Which orbitals need the T2′ condition

Example 1: gallane with its Ga–H2, Ga–H3 and Ga–H4 bonds stretched to 3.50 Å, in 6-31G

Gallane (GaH₃, SMILES [GaH3]), with its Ga–H2, Ga–H3 and Ga–H4 bonds stretched from 1.57 to 3.50 Å. Its nuclei are fixed at these points, in Å:
Ga 0 0 0
H2 0 0 −3.5
H3 −3.031 0 1.75
H4 3.031 0 1.75
We keep 6 electrons in 19 localized RHF/6-31G orbitals, and freeze 28 core electrons. Filled in Hartree–Fock: 1 = s(Ga), 2 = σ(H2–Ga–H3), 3 = σ(H2–Ga–H4). Empty: 4 = py(Ga), 5 = px(Ga), 6 = pz(Ga), 7 = s(H2) + s(H3) + s(H4). Outer (empty, and beyond the valence shells): 8–16 = s, px, py, pz, dxy, dyz, dz², dxz, dx²−y² on Ga; 17 = s on H2; 18 = s on H3; 19 = s on H4.

H is the Hamiltonian in these orbitals, defined by its integrals rounded to doubles, and E₀ is its lowest singlet energy, in this finite basis and not the continuum. Energies are in millihartree, measured from the Hartree–Fock energy, rounded to −1924.15404 hartree. Hartree–Fock means the solution that our iterations reach, which need not be the lowest. Bounds are proved, rounding errors included, and other numbers are only computed. The bounds are rounded outwards, and the windows between them come from the printed numbers, as do percentages. A solve can stop short of its optimum, usually by under 0.1 millihartree, so two solves of the same program can differ slightly.

A lower bound L comes from a semidefinite program that writes H − L as a sum of squares, plus terms that vanish at this electron number and spin. The P, Q and G conditions supply the squares O†O in which O is a sum of terms a_p a_q (P), of terms a†_p a†_q (Q), or of terms a†_p a_q and a constant (G). The T2′ condition supplies (C + u)†(C + u) + (C + v)(C + v)†, whose three-body parts cancel. Here C is a sum of cubic terms a†_p a_q a_r, and u and v are sums of single annihilators. We use the doublet part of T2′, in which C has spin ½ and is a sum of terms E_pq a_r, where E_pq = a†_p↑ a_q↑ + a†_p↓ a_q↓. The dual program minimizes the energy over one- and two-electron density matrices that give the vanishing terms a zero mean and no allowed square a negative one. No real state need have these relaxed density matrices. A square's mean is a quadratic form in its coefficients, so each condition says that this form's matrix has no negative eigenvalue. To write it, we normal-order the terms with respect to Hartree–Fock, and count distinct products of spin-orbital operators as orthonormal.

An upper bound comes from a trial state, for which we try two or more choices of orbitals and starting point, suggested by a rough solve with T2′, and keep the most promising. Apart from the bound, we compute the state's second-order perturbation correction, from a random sample of its terms if there are too many to sum.

A selected-CI trial state of about 100,000 determinants in natural orbitals gives E₀ ≤ −283.57, and second-order perturbation theory would lower its energy by less than 0.01. P, Q and G give E₀ ≥ −296.34, so the window between the bounds is 12.77 wide.

The whole T2′ matrix has rows for 19³ = 6859 index triples pqr. It gives E₀ ≥ −284.97, a window of 1.40. To see which orbitals it needs, we now allow only the triples with at least two indices in a set A, and let u and v range over all orbitals. Each round tries adding each group of orbitals to A, and keeps the change that gains most. Where two tries are the same up to symmetry, we may solve just one. We stop once we have 94% of the whole matrix's gain or 70% of its triples, or when only one group is left. A group's change in occupation is the sum of |occupation − Hartree–Fock occupation| over its orbitals.
group | orbitals | change in occupation in the trial state | in the relaxed density matrices of P, Q and G
s(Ga) | 1 | 0.094 | 0.135
σ(H2–Ga–H3) | 2 | 0.714 | 0.703
σ(H2–Ga–H4) | 3 | 0.714 | 0.703
py(Ga) | 4 | 0.032 | 0.054
px(Ga) | 5 | 0.275 | 0.282
pz(Ga) | 6 | 0.274 | 0.282
mixed(7) | 7 | 0.893 | 0.870
outer s(Ga) | 8 | 0.005 | 0.008
outer p(Ga) | 9–11 | 0.027 | 0.031
outer d(Ga) | 12–16 | 0.000 | 0.000
outer(H2) | 17 | 0.005 | 0.005
outer(H3) | 18 | 0.005 | 0.005
outer(H4) | 19 | 0.005 | 0.005

Before trying a change, we find the lowest and the fifth-lowest eigenvalue of the enlarged T2′ matrix at the present relaxed density matrices, in thousandths. A negative eigenvalue is a violation, and any above −0.05 is shown as 0. We also find the excess pair energy: how much lower the relaxed density matrices put the mean of H's double excitations ij → ab, from occupied to empty orbitals, than the trial state does. It counts the excitations whose four indices would contain an allowed triple for the first time. We leave it out where it is negligible for every change, and altogether if the relaxed one-electron density matrix, with either none or all of the triples, is far from the trial state's.

We start with mixed(7), where the trial state changes the occupations most. That allows 1³ + 3·1²·18 = 55 triples and gives E₀ ≥ −296.33, a window of 12.76.

Round 1, with A = {7}.
change | new triples | lowest eigenvalue | fifth | excess pair energy
s(Ga) | 157 | −27.1 | 0 | 9.7
σ(H2–Ga–H3) | 157 | −23.4 | 0 | −0.1
σ(H2–Ga–H4) | 157 | −23.4 | 0 | −0.1
py(Ga) | 157 | −5.6 | 0 | 1.7
px(Ga) | 157 | −1.0 | 0 | 3.5
pz(Ga) | 157 | −22.6 | 0 | 3.5
outer s(Ga) | 157 | 0 | 0 | 0.0
outer p(Ga) | 729 | −0.3 | 0 | −0.7
outer d(Ga) | 1565 | 0 | 0 | 0.1
outer(H2) | 157 | 0 | 0 | 0.0
outer(H3) | 157 | 0 | 0 | 0.0
outer(H4) | 157 | 0 | 0 | 0.0
Gains (here and below, from the unrounded bounds), largest first: s(Ga) 1.5, py(Ga) 0.07, pz(Ga) 0.04, σ(H2–Ga–H3) 0.03, σ(H2–Ga–H4) 0.03, px(Ga) 0.00, outer s(Ga) 0.00, outer p(Ga) 0.00, outer d(Ga) 0.00, outer(H2) 0.00, outer(H3) 0.00, outer(H4) 0.00.
We add s(Ga), which allows 2³ + 3·2²·17 = 212 triples and gives E₀ ≥ −294.79, a window of 11.22.

Round 2, with A = {1, 7}.
change | new triples | lowest eigenvalue | fifth | excess pair energy
σ(H2–Ga–H3) | 247 | −20.3 | −8.7 | −1.7
σ(H2–Ga–H4) | 247 | −20.4 | −8.5 | −1.7
py(Ga) | 247 | −5.6 | −3.6 | 0.0
px(Ga) | 247 | −18.9 | −5.3 | −1.1
pz(Ga) | 247 | −23.2 | −5.6 | −0.7
outer s(Ga) | 247 | −3.5 | −1.3 | 1.1
outer p(Ga) | 963 | −3.8 | −2.0 | 0.0
outer d(Ga) | 1895 | −0.1 | 0 | −0.1
outer(H2) | 247 | −0.8 | −0.2 | 0.1
outer(H3) | 247 | −0.7 | −0.2 | 0.1
outer(H4) | 247 | −0.7 | −0.2 | 0.1
Gains, largest first: σ(H2–Ga–H3) 1.0, σ(H2–Ga–H4) 1.0, px(Ga) 0.70, pz(Ga) 0.61, outer s(Ga) 0.57, outer p(Ga) 0.43, py(Ga) 0.12, outer(H2) 0.06, outer(H3) 0.05, outer(H4) 0.05, outer d(Ga) 0.01.
We add σ(H2–Ga–H3), which allows 3³ + 3·3²·16 = 459 triples and gives E₀ ≥ −293.77, a window of 10.20.

Round 3, with A = {1, 2, 7}.
change | new triples | lowest eigenvalue | fifth | excess pair energy
σ(H2–Ga–H4) | 325 | −26.8 | −11.1 | 2.1
py(Ga) | 325 | −4.9 | −2.9 | 0.0
px(Ga) | 325 | −17.0 | −8.6 | 0.2
pz(Ga) | 325 | −19.7 | −9.6 | 1.3
outer s(Ga) | 325 | −4.4 | −1.9 | 0.7
outer p(Ga) | 1161 | −3.6 | −2.4 | 0.3
outer d(Ga) | 2165 | −0.3 | −0.1 | −0.1
outer(H2) | 325 | −0.7 | −0.2 | 0.2
outer(H3) | 325 | −0.9 | −0.2 | 0.0
outer(H4) | 325 | −0.9 | −0.3 | 0.1
Gains, largest first: σ(H2–Ga–H4) 1.5, pz(Ga) 1.4, px(Ga) 1.3, outer p(Ga) 1.1, outer s(Ga) 0.90, py(Ga) 0.27, outer(H2) 0.12, outer(H4) 0.12, outer(H3) 0.09, outer d(Ga) 0.03.
We add σ(H2–Ga–H4), which allows 4³ + 3·4²·15 = 784 triples and gives E₀ ≥ −292.25, a window of 8.68.

Round 4, with A = {1–3, 7}.
change | new triples | lowest eigenvalue | fifth
py(Ga) | 391 | −4.7 | −3.0
px(Ga) | 391 | −9.8 | −5.6
pz(Ga) | 391 | −10.3 | −5.9
outer s(Ga) | 391 | −3.2 | −1.8
outer p(Ga) | 1323 | −4.3 | −2.4
outer d(Ga) | 2375 | −0.2 | −0.1
outer(H2) | 391 | −0.4 | −0.2
outer(H3) | 391 | −0.5 | −0.3
outer(H4) | 391 | −0.5 | −0.2
Gains, largest first: outer p(Ga) 2.2, px(Ga) 1.7, pz(Ga) 1.7, outer s(Ga) 1.3, py(Ga) 0.44, outer(H2) 0.12, outer(H3) 0.12, outer(H4) 0.12, outer d(Ga) 0.04.
We add outer p(Ga), which allows 7³ + 3·7²·12 = 2107 triples and gives E₀ ≥ −290.08, a window of 6.51.

Round 5, with A = {1–3, 7, 9–11}.
change | new triples | lowest eigenvalue | fifth
py(Ga) | 517 | −2.9 | −1.6
px(Ga) | 517 | −7.2 | −4.0
pz(Ga) | 517 | −7.8 | −3.7
outer s(Ga) | 517 | −2.0 | −1.3
outer d(Ga) | 2645 | −0.1 | −0.1
outer(H2) | 517 | −0.2 | −0.1
outer(H3) | 517 | −0.2 | −0.1
outer(H4) | 517 | −0.2 | −0.1
Gains, largest first: pz(Ga) 1.8, px(Ga) 1.8, outer s(Ga) 0.88, py(Ga) 0.81, outer d(Ga) 0.16, outer(H2) 0.09, outer(H3) 0.09, outer(H4) 0.09.
We add pz(Ga), which allows 8³ + 3·8²·11 = 2624 triples and gives E₀ ≥ −288.26, a window of 4.69.

Round 6, with A = {1–3, 6, 7, 9–11}.
change | new triples | lowest eigenvalue | fifth
py(Ga) | 535 | −3.5 | −1.4
px(Ga) | 535 | −5.0 | −1.1
outer s(Ga) | 535 | −1.6 | −1.0
outer d(Ga) | 2615 | −0.3 | −0.1
outer(H2) | 535 | −0.3 | −0.1
outer(H3) | 535 | −0.3 | −0.1
outer(H4) | 535 | −0.3 | −0.1
Gains, largest first: px(Ga) 1.5, py(Ga) 0.96, outer s(Ga) 0.71, outer d(Ga) 0.14, outer(H3) 0.08, outer(H4) 0.08, outer(H2) 0.04.
We add px(Ga), which allows 9³ + 3·9²·10 = 3159 triples and gives E₀ ≥ −286.79, a window of 3.22.

Round 7, with A = {1–3, 5–7, 9–11}.
change | new triples | lowest eigenvalue | fifth
py(Ga) | 541 | −8.1 | −0.6
outer s(Ga) | 541 | −0.8 | −0.6
outer d(Ga) | 2525 | −0.3 | −0.1
outer(H2) | 541 | −0.3 | −0.1
outer(H3) | 541 | −0.3 | −0.1
outer(H4) | 541 | −0.3 | −0.1
Gains, largest first: py(Ga) 1.5, outer s(Ga) 0.50, outer d(Ga) 0.11, outer(H2) 0.05, outer(H3) 0.05, outer(H4) 0.05.
We add py(Ga), which allows 10³ + 3·10²·9 = 3700 triples and gives E₀ ≥ −285.30, a window of 1.73.

So 54% of the triples gain 11.04 of the possible 11.37, or 97%.

Example 2: diphosphane with its P1–P2 bond stretched to 4.20 Å, in 6-31G

The definitions and methods carry over from above, with every symbol now referring to this example.

Diphosphane (H₄P₂, SMILES PP, with its heavy atoms numbered from the left), with its P1–P2 bond stretched from 2.15 to 4.20 Å. Its nuclei are fixed at these points, in Å:
P1 −2.085 0.254 0
P2 2.085 −0.254 0
H3 −2.294 −0.693 1.003
H4 −2.294 −0.693 −1.003
H5 2.294 0.693 −1.003
H6 2.294 0.693 1.003
We keep 14 electrons in 24 localized RHF/6-31G orbitals, and freeze 20 core electrons. Filled in Hartree–Fock: 1 = sp(P1), 2 = σ(P1–P2), 3 = σ(P1–H3), 4 = σ(P1–H4), 5 = sp(P2), 6 = σ(P2–H5), 7 = σ(P2–H6). Empty: 8 = σ*(P1–P2), 9 = σ*(P1–H3), 10 = σ*(P1–H4), 11 = σ*(P2–H5), 12 = σ*(P2–H6). Outer (empty, and beyond the valence shells): 13–16 = s, px, py, pz on P1; 17–20 = s, px, py, pz on P2; 21 = s on H3; 22 = s on H4; 23 = s on H5; 24 = s on H6.

Energies are in millihartree, measured from the Hartree–Fock energy, rounded to −683.52123 hartree.

A selected-CI trial state of about 2 million determinants in localized orbitals gives E₀ ≤ −229.7, and second-order perturbation theory would lower its energy by 0.20. P, Q and G give E₀ ≥ −272.4, so the window between the bounds is 42.7 wide.

The whole T2′ matrix has rows for 24³ = 13824 index triples pqr. It gives E₀ ≥ −231.3, a window of 1.6. To see which orbitals it needs, we now allow only the triples with at least one index in a set A, and let u and v range over all orbitals. Each round tries adding each group of orbitals to A, and keeps the change that gains most per new triple.
group | orbitals | change in occupation in the trial state | in the relaxed density matrices of P, Q and G
sp(P1) | 1 | 0.035 | 0.062
σ(P1–P2) | 2, 8 | 1.415 | 1.390
P1–H bonds | 3, 4, 9, 10 | 0.130 | 0.164
sp(P2) | 5 | 0.035 | 0.062
P2–H bonds | 6, 7, 11, 12 | 0.130 | 0.164
outer(P1) | 13–16 | 0.028 | 0.044
outer(P2) | 17–20 | 0.028 | 0.044
outer(H) | 21–24 | 0.010 | 0.015

Round 1, with A empty.
change | new triples | lowest eigenvalue | fifth | excess pair energy
sp(P1) | 1657 | −16.8 | −6.5 | 8.9
σ(P1–P2) | 3176 | −27.7 | −12.5 | 11.6
P1–H bonds | 5824 | −21.3 | −14.8 | 15.9
sp(P2) | 1657 | −16.8 | −6.5 | 8.9
P2–H bonds | 5824 | −21.3 | −14.8 | 15.9
outer(P1) | 5824 | −7.1 | −4.3 | 8.9
outer(P2) | 5824 | −7.1 | −4.3 | 8.9
outer(H) | 5824 | −1.8 | −1.7 | 1.4
Gains (here and below, from the unrounded bounds), largest first: P1–H bonds 15.3, P2–H bonds 15.3, σ(P1–P2) 9.4, outer(P1) 5.9, outer(P2) 5.9, sp(P1) 4.5, sp(P2) 4.5, outer(H) 3.0.
We add σ(P1–P2), which allows 24³ − 22³ = 3176 triples and gives E₀ ≥ −262.9, a window of 33.2.

Round 2, with A = {2, 8}.
change | new triples | lowest eigenvalue | fifth | excess pair energy
sp(P1) | 1387 | −18.2 | −5.9 | 5.6
P1–H bonds | 4816 | −20.7 | −13.4 | 10.0
sp(P2) | 1387 | −18.2 | −5.9 | 5.6
P2–H bonds | 4816 | −20.7 | −13.4 | 10.0
outer(P1) | 4816 | −7.8 | −4.2 | 5.0
outer(P2) | 4816 | −7.8 | −4.2 | 5.0
outer(H) | 4816 | −2.0 | −1.6 | 1.4
Gains, largest first: P1–H bonds 15.1, P2–H bonds 15.1, outer(P1) 7.2, outer(P2) 7.2, sp(P1) 6.5, sp(P2) 6.5, outer(H) 3.7.
We add sp(P1), which allows 24³ − 21³ = 4563 triples and gives E₀ ≥ −256.4, a window of 26.7.

Round 3, with A = {1, 2, 8}.
change | new triples | lowest eigenvalue | fifth | excess pair energy
P1–H bonds | 4348 | −14.2 | −8.7 | 5.5
sp(P2) | 1261 | −15.0 | −5.4 | 5.4
P2–H bonds | 4348 | −17.4 | −12.7 | 9.7
outer(P1) | 4348 | −4.1 | −3.1 | 1.9
outer(P2) | 4348 | −7.4 | −4.0 | 4.7
outer(H) | 4348 | −1.8 | −1.5 | 1.2
Gains, largest first: P2–H bonds 14.4, P1–H bonds 10.4, outer(P2) 6.6, sp(P2) 6.1, outer(P1) 5.3, outer(H) 4.0.
We add sp(P2), which allows 24³ − 20³ = 5824 triples and gives E₀ ≥ −250.3, a window of 20.6.

Round 4, with A = {1, 2, 5, 8}.
change | new triples | lowest eigenvalue | fifth | excess pair energy
P1–H bonds | 3904 | −12.4 | −7.7 | 5.2
P2–H bonds | 3904 | −12.5 | −7.7 | 5.2
outer(P1) | 3904 | −3.8 | −2.7 | 1.7
outer(P2) | 3904 | −3.8 | −2.7 | 1.7
outer(H) | 3904 | −1.5 | −1.4 | 1.0
Gains, largest first: P1–H bonds 9.9, P2–H bonds 9.9, outer(P1) 4.9, outer(P2) 4.9, outer(H) 4.3.
We add P1–H bonds, which allows 24³ − 16³ = 9728 triples and gives E₀ ≥ −240.4, a window of 10.7.

So 70% of the triples gain 32.0 of the possible 41.1, or 78%.

Example 3: thioketene with its C1–C2–S angle at 160°, in 6-31G

The definitions and methods carry over from above, with every symbol now referring to this example.

Thioketene (C₂H₂S, SMILES C=C=S, with its heavy atoms numbered from the left), with its C1–C2–S angle set to 160°. Its nuclei are fixed at these points, in Å:
C1 0.413 1.664 0
C2 −0.102 0.478 0
S −0.196 −1.076 0
H4 −0.204 2.546 0
H5 1.478 1.816 0
We keep 16 electrons in 28 localized RHF/6-31G orbitals, and freeze 14 core electrons. Filled in Hartree–Fock: 1 = σ(C1–C2), 2 = πz(C1–C2), 3 = σ(C1–H4), 4 = σ(C1–H5), 5 = σ(C2–S), 6 = π(C2–S), 7 = s(S), 8 = pz(S). Empty: 9 = σ*(C1–C2), 10 = πz*(C1–C2), 11 = σ*(C1–H4), 12 = σ*(C1–H5), 13 = σ*(C2–S), 14 = π*(C2–S). Outer (empty, and beyond the valence shells): 15–18 = s, px, py, pz on C1; 19–22 = s, px, py, pz on C2; 23–26 = s, px, py, pz on S; 27 = s on H4; 28 = s on H5.

Energies are in millihartree, measured from the Hartree–Fock energy, rounded to −474.28025 hartree.

A selected-CI trial state of about 1 million determinants in localized orbitals gives E₀ ≤ −263.0, and second-order perturbation theory would lower its energy by 2.6. P, Q and G give E₀ ≥ −354.0, so the window between the bounds is 91.0 wide.

The whole T2′ matrix has rows for 28³ = 21952 index triples pqr. It gives E₀ ≥ −268.8, a window of 5.8. To see which orbitals it needs, we now allow only the triples with all three indices in a set A, and let u and v range over all orbitals. Each round tries adding each group of orbitals to A, and keeps the change that gains most.
group | orbitals | change in occupation in the trial state | in the relaxed density matrices of P, Q and G
σ(C1–C2) | 1, 9 | 0.046 | 0.066
πz(C1–C2) | 2, 10 | 0.168 | 0.243
C–H bonds | 3, 4, 11, 12 | 0.105 | 0.156
σ(C2–S) | 5, 13 | 0.061 | 0.083
π(C2–S) | 6, 14 | 0.179 | 0.253
filled(S) | 7, 8 | 0.051 | 0.120
outer(C) | 15–22 | 0.031 | 0.054
outer(S) | 23–26 | 0.026 | 0.053
outer(H) | 27, 28 | 0.005 | 0.008

We start with πz(C1–C2) and π(C2–S), where the trial state changes the occupations most. That allows 4³ = 64 triples and gives E₀ ≥ −354.0, a window of 91.0.

Round 1, with A = {2, 6, 10, 14}.
change | new triples | lowest eigenvalue | fifth | excess pair energy
σ(C1–C2) | 152 | −3.1 | −1.0 | 14.5
C–H bonds | 448 | −10.1 | −7.2 | 18.7
σ(C2–S) | 152 | −3.3 | −0.9 | 13.4
filled(S) | 152 | −10.2 | −4.7 | 5.1
outer(C) | 1664 | −2.7 | 0 | 5.6
outer(S) | 448 | −2.3 | 0 | 3.2
outer(H) | 152 | −0.5 | 0 | 0.3
Gains (here and below, from the unrounded bounds), largest first: C–H bonds 2.6, filled(S) 0.58, σ(C1–C2) 0.31, σ(C2–S) 0.13, outer(C) 0.08, outer(S) 0.05, outer(H) 0.01.
We add C–H bonds, which allows 8³ = 512 triples and gives E₀ ≥ −351.4, a window of 88.4.

Round 2, with A = {2–4, 6, 10–12, 14}.
change | new triples | lowest eigenvalue | fifth | excess pair energy
σ(C1–C2) | 488 | −10.5 | −7.0 | 19.2
σ(C2–S) | 488 | −6.4 | −3.2 | 14.5
filled(S) | 488 | −17.3 | −10.4 | 5.2
outer(C) | 3584 | −6.1 | −4.0 | 10.4
outer(S) | 1216 | −3.7 | −1.4 | 3.5
outer(H) | 488 | −1.7 | −0.8 | 1.7
Gains, largest first: σ(C1–C2) 6.5, outer(C) 5.2, filled(S) 2.5, σ(C2–S) 1.1, outer(H) 1.1, outer(S) 0.49.
We add σ(C1–C2), which allows 10³ = 1000 triples and gives E₀ ≥ −344.9, a window of 81.9.

Round 3, with A = {1–4, 6, 9–12, 14}.
change | new triples | lowest eigenvalue | fifth | excess pair energy
σ(C2–S) | 728 | −14.2 | −7.1 | 13.0
filled(S) | 728 | −19.5 | −11.3 | 5.8
outer(C) | 4832 | −9.4 | −5.6 | 12.5
outer(S) | 1744 | −4.8 | −2.4 | 3.7
outer(H) | 728 | −2.2 | −1.2 | 1.8
Gains, largest first: outer(C) 15.8, σ(C2–S) 7.0, filled(S) 5.0, outer(H) 2.2, outer(S) 1.4.
We add outer(C), which allows 18³ = 5832 triples and gives E₀ ≥ −329.1, a window of 66.1.

Round 4, with A = {1–4, 6, 9–12, 14–22}.
change | new triples | lowest eigenvalue | fifth | excess pair energy
σ(C2–S) | 2168 | −17.9 | −8.4 | 13.8
filled(S) | 2168 | −18.2 | −9.5 | 7.2
outer(S) | 4816 | −6.1 | −3.8 | 4.3
outer(H) | 2168 | −3.2 | −1.7 | 1.7
Gains, largest first: σ(C2–S) 15.8, filled(S) 8.6, outer(H) 5.0, outer(S) 3.8.
We add σ(C2–S), which allows 20³ = 8000 triples and gives E₀ ≥ −313.3, a window of 50.3.

Round 5, with A = {1–6, 9–22}.
change | new triples | lowest eigenvalue | fifth | excess pair energy
filled(S) | 2648 | −22.1 | −11.7 | 10.5
outer(S) | 5824 | −9.2 | −6.6 | 7.6
outer(H) | 2648 | −3.2 | −1.9 | 1.7
Gains, largest first: filled(S) 19.3, outer(S) 11.6, outer(H) 5.6.
We add filled(S), which allows 22³ = 10648 triples and gives E₀ ≥ −294.1, a window of 31.1.

Round 6, with A = {1–22}.
change | new triples | lowest eigenvalue | fifth | excess pair energy
outer(S) | 6928 | −11.0 | −7.4 | 6.9
outer(H) | 3176 | −3.2 | −1.6 | 1.4
Gains, largest first: outer(S) 20.2, outer(H) 6.4.
We add outer(S), which allows 26³ = 17576 triples and gives E₀ ≥ −273.9, a window of 10.9.

So 80% of the triples gain 80.1 of the possible 85.2, or 94%.

Example 4: ammonia oxide with its N–O bond stretched to 1.55 Å, in 6-31G

The definitions and methods carry over from above, with every symbol now referring to this example.

Ammonia oxide (H₃NO, SMILES [NH3+][O-]), with its N–O bond stretched from 1.35 to 1.55 Å. Its nuclei are fixed at these points, in Å:
N 0 0.626 0
O 0 −0.924 0
H3 0.486 1.004 0.841
H4 −0.971 1.004 0
H5 0.486 1.004 −0.841
We keep 14 electrons in 22 localized RHF/6-31G orbitals, and freeze 4 core electrons. Filled in Hartree–Fock: 1 = σ(N–O), 2 = σ(N–H3), 3 = σ(N–H4), 4 = σ(N–H5), 5 = s(O), 6 = px(O), 7 = pz(O). Empty: 8 = σ*(N–O), 9 = σ*(N–H3), 10 = σ*(N–H4), 11 = σ*(N–H5). Outer (empty, and beyond the valence shells): 12–15 = s, px, py, pz on N; 16–19 = s, px, py, pz on O; 20 = s on H3; 21 = s on H4; 22 = s on H5.

Energies are in millihartree, measured from the Hartree–Fock energy, rounded to −130.88861 hartree.

A selected-CI trial state of about 1 million determinants in localized orbitals gives E₀ ≤ −256.6, and second-order perturbation theory would lower its energy by 0.73. P, Q and G give E₀ ≥ −320.0, so the window between the bounds is 63.4 wide.

The whole T2′ matrix has rows for 22³ = 10648 index triples pqr. It gives E₀ ≥ −259.2, a window of 2.6. To see which orbitals it needs, we now allow only the triples with all three indices in a set A, and let u and v range over all orbitals. Each round tries adding each group of orbitals to A, and also loosening the rule so that a triple needs one index fewer in A, and keeps the change that gains most per new triple.
group | orbitals | change in occupation in the trial state | in the relaxed density matrices of P, Q and G
σ(N–O) | 1, 8 | 0.124 | 0.163
σ(N–H3) | 2, 9 | 0.058 | 0.082
σ(N–H4) | 3, 10 | 0.058 | 0.082
σ(N–H5) | 4, 11 | 0.058 | 0.082
s(O) | 5 | 0.020 | 0.026
px(O) | 6 | 0.026 | 0.058
pz(O) | 7 | 0.026 | 0.058
outer s(N) | 12 | 0.002 | 0.003
outer p(N) | 13–15 | 0.018 | 0.029
outer s(O) | 16 | 0.010 | 0.014
outer p(O) | 17–19 | 0.038 | 0.047
outer(H) | 20–22 | 0.006 | 0.013

We start with σ(N–O) and σ(N–H3), where the trial state changes the occupations most. That allows 4³ = 64 triples and gives E₀ ≥ −319.9, a window of 63.3.

Round 1, with A = {1, 2, 8, 9}.
change | new triples | lowest eigenvalue | fifth | excess pair energy
σ(N–H4) | 152 | −5.3 | −3.5 | 13.6
σ(N–H5) | 152 | −5.3 | −3.5 | 13.6
s(O) | 61 | −1.0 | 0 | 3.1
px(O) | 61 | −0.6 | 0 | 2.2
pz(O) | 61 | −1.5 | −0.7 | 2.1
outer s(N) | 61 | −0.2 | 0 | 0.7
outer p(N) | 279 | −2.5 | −1.0 | 5.5
outer s(O) | 61 | −0.4 | 0 | 0.2
outer p(O) | 279 | −0.8 | 0 | 2.2
outer(H) | 279 | −0.9 | 0 | 1.7
looser rule | 864 | −10.3 | −7.3 | 19.1
Gains (here and below, from the unrounded bounds), largest first: looser rule 4.2, σ(N–H4) 0.87, σ(N–H5) 0.87, outer p(N) 0.35, pz(O) 0.08, outer(H) 0.07, s(O) 0.03, outer p(O) 0.03, px(O) 0.01, outer s(N) 0.01, outer s(O) 0.01.
We add σ(N–H4), which allows 6³ = 216 triples and gives E₀ ≥ −319.1, a window of 62.5.

Round 2, with A = {1–3, 8–10}.
change | new triples | lowest eigenvalue | fifth | excess pair energy
σ(N–H5) | 296 | −13.6 | −8.4 | 10.7
s(O) | 127 | −1.1 | −0.6 | 3.3
px(O) | 127 | −3.5 | −1.7 | 2.0
pz(O) | 127 | −2.4 | −1.0 | 2.1
outer s(N) | 127 | −0.4 | −0.2 | 1.4
outer p(N) | 513 | −3.9 | −2.2 | 7.1
outer s(O) | 127 | −0.7 | −0.3 | 0.7
outer p(O) | 513 | −1.5 | −0.8 | 2.5
outer(H) | 513 | −2.2 | −0.8 | 2.6
looser rule | 1728 | −15.6 | −10.7 | 16.2
Gains, largest first: looser rule 14.1, σ(N–H5) 6.5, outer p(N) 2.5, outer(H) 1.1, px(O) 0.50, outer p(O) 0.33, pz(O) 0.32, s(O) 0.19, outer s(N) 0.14, outer s(O) 0.11.
We add σ(N–H5), which allows 8³ = 512 triples and gives E₀ ≥ −312.6, a window of 56.0.

Round 3, with A = {1–4, 8–11}.
change | new triples | lowest eigenvalue | fifth | excess pair energy
s(O) | 217 | −2.5 | −1.2 | 3.3
px(O) | 217 | −4.2 | −1.7 | 2.0
pz(O) | 217 | −3.9 | −1.6 | 2.0
outer s(N) | 217 | −0.9 | −0.3 | 2.8
outer p(N) | 819 | −4.6 | −3.5 | 7.8
outer s(O) | 217 | −1.7 | −0.7 | 0.7
outer p(O) | 819 | −2.2 | −1.3 | 2.4
outer(H) | 819 | −2.2 | −1.6 | 3.3
looser rule | 2688 | −9.6 | −9.5 | 15.4
Gains, largest first: looser rule 22.6, outer p(N) 7.9, outer(H) 3.4, outer p(O) 1.2, s(O) 1.1, px(O) 1.1, pz(O) 1.1, outer s(N) 0.78, outer s(O) 0.61.
We add outer p(N), which allows 11³ = 1331 triples and gives E₀ ≥ −304.7, a window of 48.1.

Round 4, with A = {1–4, 8–11, 13–15}.
change | new triples | lowest eigenvalue | fifth | excess pair energy
s(O) | 397 | −3.0 | −1.7 | 4.2
px(O) | 397 | −4.2 | −1.8 | 2.4
pz(O) | 397 | −3.8 | −2.0 | 2.4
outer s(N) | 397 | −1.6 | −0.6 | 1.0
outer s(O) | 397 | −1.6 | −0.9 | 0.8
outer p(O) | 1413 | −3.0 | −1.7 | 2.7
outer(H) | 1413 | −3.1 | −2.0 | 3.0
looser rule | 3993 | −9.5 | −7.9 | 10.5
Gains, largest first: looser rule 20.6, outer(H) 6.7, outer s(N) 2.7, s(O) 2.4, outer p(O) 2.4, px(O) 1.9, pz(O) 1.8, outer s(O) 1.2.
We add outer s(N), which allows 12³ = 1728 triples and gives E₀ ≥ −301.9, a window of 45.3.

Round 5, with A = {1–4, 8–15}.
change | new triples | lowest eigenvalue | fifth | excess pair energy
s(O) | 469 | −3.3 | −2.0 | 4.1
px(O) | 469 | −4.2 | −1.9 | 2.4
pz(O) | 469 | −3.8 | −2.0 | 2.4
outer s(O) | 469 | −1.6 | −1.0 | 0.8
outer p(O) | 1647 | −3.0 | −1.9 | 2.8
outer(H) | 1647 | −3.3 | −2.1 | 3.2
looser rule | 4320 | −9.2 | −7.7 | 9.9
Gains, largest first: looser rule 18.8, outer(H) 8.0, s(O) 3.0, outer p(O) 2.8, px(O) 2.1, pz(O) 2.0, outer s(O) 1.4.
We add s(O), which allows 13³ = 2197 triples and gives E₀ ≥ −298.9, a window of 42.3.

Round 6, with A = {1–5, 8–15}.
change | new triples | lowest eigenvalue | fifth | excess pair energy
px(O) | 547 | −4.9 | −2.5 | 2.5
pz(O) | 547 | −4.4 | −2.5 | 2.5
outer s(O) | 547 | −2.6 | −1.3 | 1.2
outer p(O) | 1899 | −3.8 | −2.3 | 6.2
outer(H) | 1899 | −3.5 | −2.2 | 3.2
looser rule | 4563 | −8.6 | −7.1 | 9.0
Gains, largest first: looser rule 19.2, outer(H) 8.7, outer p(O) 4.4, px(O) 2.9, pz(O) 2.8, outer s(O) 2.5.
We add px(O), which allows 14³ = 2744 triples and gives E₀ ≥ −296.0, a window of 39.4.

Round 7, with A = {1–6, 8–15}.
change | new triples | lowest eigenvalue | fifth | excess pair energy
pz(O) | 631 | −7.5 | −6.2 | 2.4
outer s(O) | 631 | −2.8 | −1.6 | 4.4
outer p(O) | 2169 | −4.5 | −3.5 | 8.3
outer(H) | 2169 | −3.6 | −2.5 | 3.2
looser rule | 4704 | −9.1 | −6.7 | 11.9
Gains, largest first: looser rule 20.3, outer(H) 9.0, outer p(O) 6.4, pz(O) 4.5, outer s(O) 3.0.
We add pz(O), which allows 15³ = 3375 triples and gives E₀ ≥ −291.5, a window of 34.9.

Round 8, with A = {1–15}.
change | new triples | lowest eigenvalue | fifth | excess pair energy
outer s(O) | 721 | −3.5 | −1.6 | 7.6
outer p(O) | 2457 | −6.2 | −4.1 | 11.0
outer(H) | 2457 | −3.6 | −2.4 | 2.9
looser rule | 4725 | −8.3 | −5.8 | 14.4
Gains, largest first: looser rule 26.4, outer p(O) 10.2, outer(H) 9.3, outer s(O) 4.0.
We loosen the rule to at least two indices in A, which allows 15³ + 3·15²·7 = 8100 triples and gives E₀ ≥ −265.0, a window of 8.4.

So 76% of the triples gain 55.0 of the possible 60.8, or 90%.